Two electrons in a prolate quantum dot

Two electrons in a trap with frequencies 2, 2 and 1 have the relative Hamiltonian H = p² + ¼[4(x² + y²) + z²] + λ/r on ℝ³, in oscillator units, with λ = 6. E₁ ≤ E₂ ≤ … are its triplet levels that are odd in z, with angular momentum 2 about that axis.

Bounds, including ρ, are rounded outwards (lower ones down, upper ones up). Gaps come from the printed numbers.

At λ = 0, the levels (i + ½) + 2(j + 1), with i odd and j = 2, 4, …, begin with 7.5 at (1, 2), 9.5 at (3, 2), 11.5 at (1, 4), 11.5 at (5, 2), 13.5 at (3, 4), 13.5 at (7, 2) and 15.5 at (1, 6). The tangent 6/r ≥ 9/2.78 − 3r²/2.78³ takes 0.55853 off each squared trap frequency, leaving modes 0.6644 and 1.8551. So E₁ ≥ 9.799 from 3.2374 + 1.5 × 0.6644 + 3 × 1.8551 and E₂ ≥ 11.128 from 3.2374 + 3.5 × 0.6644 + 3 × 1.8551.

Trial functions are rᵏ Y(l, m = 2) exp(−0.35r²), with θ the angle from the z axis and |l| ≤ k ≤ D. H sends rᵏ to [l(l + 1) − k(k + 1)]rᵏ⁻² + λrᵏ⁻¹ + (1.4k + 2.1)rᵏ + (0.51 − 0.75 cos²θ)rᵏ⁺², and between l = 3, 5 and 7, cos²θ has diagonal 1/3, 17/39, 103/221 and couplings √(4/99) and √(96/1859).

Levels rise with λ, and if Eₙ₊₁ ≥ ρ, a state with mean η < ρ and variance σ² proves Eₙ ≥ η − σ²/(ρ − η). So start from E₇ ≥ 15.5, and raise λ while the Ritz value of E₆ (D = 28) stays under that.
λ | Ritz values just below η | η − σ²/(ρ − η) | from here on
5.7 | 11.55, 13.31, 13.73, 15.15 | 15.4332 − (1.7×10⁻⁷)/(15.5 − 15.4332) | E₆ ≥ 15.433
6 | 10.02, 11.65, 13.41, 13.84 | 15.2331 − (3.8×10⁻⁷)/(15.433 − 15.2331) | E₅ ≥ 15.233
6 | 10.02, 11.65, 13.41 | 13.8416 − (1.6×10⁻⁹)/(15.233 − 13.8416) | E₄ ≥ 13.841

At λ = 6, take ρ = 13.841. On the lowest three Ritz vectors, each negative eigenvalue μ of H − ρ against (H − ρ)² gives one of Lehmann's lower bounds ρ + 1/μ, from E₃ down. E₁'s gap is relative to its Coulomb shift 2.52.
D | functions | E₃ | E₂ | E₁ | σ² for E₁ | gap | time
6 | 6 | [11.12, 14.09] | [9.91, 12.45] | ≤ 10.126 | 0.41 | – | 10 ms
8 | 12 | [11.52, 13.77] | [10.00, 11.86] | [7.07, 10.04] | 0.10 | 118% | 10 ms
12 | 30 | [12.51, 13.46] | [11.607, 11.659] | [10.01984, 10.02051] | 0.0019 | 0.027% | 20 ms
16 | 56 | [13.369, 13.409] | [11.65224, 11.65264] | [10.0203479, 10.0203514] | 1.3×10⁻⁵ | 0.00014% | 40 ms
24 | 132 | [13.4068985, 13.4069027] | [11.652586278, 11.652586292] | [10.020350668, 10.020350669] | 1.8×10⁻¹⁰ | 4.0×10⁻⁸% | 90 ms
For E₁ alone, ρ = 11.128 would have served too. E₁'s trial state has weights 0.7681, 0.2023, 0.0269, 0.0025, 0.0002 in l = 3, 5, 7, 9, 11, and under 0.0001 in each other l.